Ground state of 5 logarithmic charges on the interval (0, 1) beside 2 fixed charges

5 classical unit charges move on the interval (0, 1), with the pair energy −ln|x − x′|. Each also has the energy U(x) = −(3/2) ln|x| − 5 ln|x − 1|, from a charge 3/2 fixed at 0 and a charge 5 fixed at 1. Find the lowest energy E₀, and how close small clusters come to it from below.

Bounds are rounded outwards (lower ones down, upper ones up). Gaps come from the printed bounds.

With the order fixed, every term is convex, so the energy lies above its tangent plane and a stationary point is that sector's minimum. Following Stieltjes, let y = Π(x − x_i). The force on x_i from the other mobile charges is y″/(2y′), and must equal U′ = −(3/2)/x − 5/(x − 1). So (x² − x)y″ + (13x − 3)y′ vanishes at all 5 zeros of y, and is a multiple of y. The leading power fixes the factor as 85.

The operator acts as x ↦ 13x − 3, x² ↦ 28x² − 8x, x³ ↦ 45x³ − 15x², x⁴ ↦ 64x⁴ − 24x³, x⁵ ↦ 85x⁵ − 35x⁴. Matching powers from the top, each coefficient is the one before times −5/3, −3/5, −5/19, −1/9, −3/85, so y is proportional to the shifted Jacobi polynomial 2907x⁵ − 4845x⁴ + 2907x³ − 765x² + 85x − 3, with zeros at 0.065, 0.168, 0.308, 0.472, 0.654.

The energy needs only symmetric functions. The discriminant Π(x_i − x_j)² is 2⁴·3⁻¹⁰·11·13³·17⁻⁴·19⁻⁶, while |y(0)| = 3⁻¹·17⁻¹·19⁻¹ and |y(1)| = 2·3⁻²·11·13·17⁻¹·19⁻¹. So
E₀ = −7 ln 2 + 16.5 ln 3 − 5.5 ln 11 − 6.5 ln 13 + 8.5 ln 17 + 9.5 ln 19,
which lies between 35.468961 and 35.468962.

Cluster bounds, for comparison. Averaging over all subsets of m charges, E is 20/(m(m − 1)) times the mean energy of a subset in the weaker field tU, with t = (m − 1)/4. The same equation gives a subset's minimum. The last column is the gap per pair, relative to the unit coupling.
m | t | polynomial | best positions | minimum | factor | lower bound | gap
2 | 1/4 | 51x² − 34x + 3 | 0.105, 0.562 | 3.01492 | 10 | 30.149 | 53%
3 | 1/2 | 323x³ − 323x² + 85x − 5 | 0.083, 0.307, 0.61 | 9.94122 | 10/3 | 33.137 | 23%
4 | 3/4 | 9735x⁴ − 12980x³ + 5610x² − 884x + 39 | 0.071, 0.214, 0.411, 0.637 | 20.74710 | 5/3 | 34.578 | 8.9%